A one-dimensional complex ABC with contact forces

The real line holds one particle A of mass 3 and charge −1, one particle B of mass 1 and charge 1 and one particle C of mass 9 and charge 1. H = Σpᵢ²/2mᵢ + Σgᵢⱼδ(xᵢ − xⱼ) over three pairs (ħ = 1), with the charges' products g(AB) = −1, g(AC) = −1 and g(BC) = 1. Is ABC stable, and where is the bottom E of its spectrum?

Decimal bounds, including those on the margin of stability, are rounded outwards (lower ones down, upper ones up). Percentages come from the printed bounds.

A pair of reduced mass μ has the cusp exp(−κ|x|), with κ = −μg: κ(AB) = 1 × 3/4 = 3/4, κ(AC) = 1 × 9/4 = 9/4 and κ(BC) = −1 × 9/10 = −9/10. So AB is bound at −½ × 3/4 × 1 = −3/8 and AC is bound at −½ × 9/4 × 1 = −9/8.

Hall–Post: the internal kinetic energy is the sum of the pairs' relative ones with weights (mᵢ + mⱼ)/13, and each weight divides that pair's energy. Dropping the BC repulsion leaves E ≥ −(3/8)/(4/13) − (9/8)/(12/13) = −39/16 = −2.4375.

Barta: E is at least the least Hψ/ψ of any positive ψ. The product ψ of the three cusps cancels every δ, and decays in each gap at the rate a = Σκ of the pairs spanning it. With vᵢ = −∂ᵢ ln ψ/mᵢ, the three orderings up to reflection have
ordering | a | v | Hψ/ψ = −Σ½mv²
ABC | 3, 27/20 | −1, 33/20, 3/20 | −3/2 − 1089/800 − 81/800 = −237/80
ACB | 3, −3/20 | −1, 7/20, −3/20 | −3/2 − 441/800 − 9/800 = −33/16
BAC | −3/20, 27/20 | 3/20, −1/2, 3/20 | −9/800 − 3/8 − 81/800 = −39/80
The least value, in ABC, proves E ≥ −237/80 = −2.9625. The rate between B and AC is −3/20, so ψ is not normalizable and is no trial state.

The v need not be a gradient. Squaring ∂ᵢ + mᵢvᵢ proves E ≥ −max Σ½mv² whenever the separation speeds of two neighbours, before and after their exchange, add up to at least −2g: 2 for AB, 2 for AC and −2 for BC. The optimum rounds to this, with v reversed and negated in mirror images.
ordering | v | Σ½mv²
ABC | −0.47, 1.39, 0 | 1.2974
ACB | −0.8, 0.27, 0 | 1.28805
BAC | −0.77, −0.63, 0.3 | 1.2968
In ACB, for instance, AC has 1.07 + 0.93 = 2 with CAB and CB has −0.27 − 1.39 = −1.66 with ABC. Hence E ≥ −1.2974.

For an upper bound, let the rate in a gap depend freely on the two groups that it separates: a = 2.4 for A–BC, 0.051 for B–AC and 2.2 for C–AB.
ordering | probability | v | Σ½mv² | contacts Σga
ABC | 0.0110 | −0.8, 0.2, 11/45 | 1.249 | −2.4 + 2.2 = −0.2
ACB | 0.4730 | −0.8, 0.261, 0.051 | 1.268 | −2.4 + 0.051 = −2.349
BAC | 0.5160 | −0.051, −2149/3000, 11/45 | 1.040 | −0.051 − 2.2 = −2.251
The unrounded entries give E ≤ −1.1248, and sums of 3, 8 and 24 such functions give −1.1315, −1.1482 and −1.1526 (0.70 s).

Against E ≤ −1.1526, relative gaps are 111% for Hall–Post, 157% for Barta and 12% for the unrounded v, whose bound is −1.2933 (10 ms). Dropping the BC repulsion lowers that to −1.560. Uncertified, the optimum's multipliers (and the trial state) give probability 0.376 (0.491) to BAC, 0.415 (0.460) to ACB and 0.209 (0.049) to ABC, while ⟨δ⟩ is 0.58 (0.25) for AB, 2.00 (2.20) for AC and under 0.01 (0.15) for BC.

Thresholds are −9/8 for B + AC, −3/8 for C + AB and 0 for A + BC. So ABC is stable, by at least 0.0276 and at most 0.1683, against B + AC.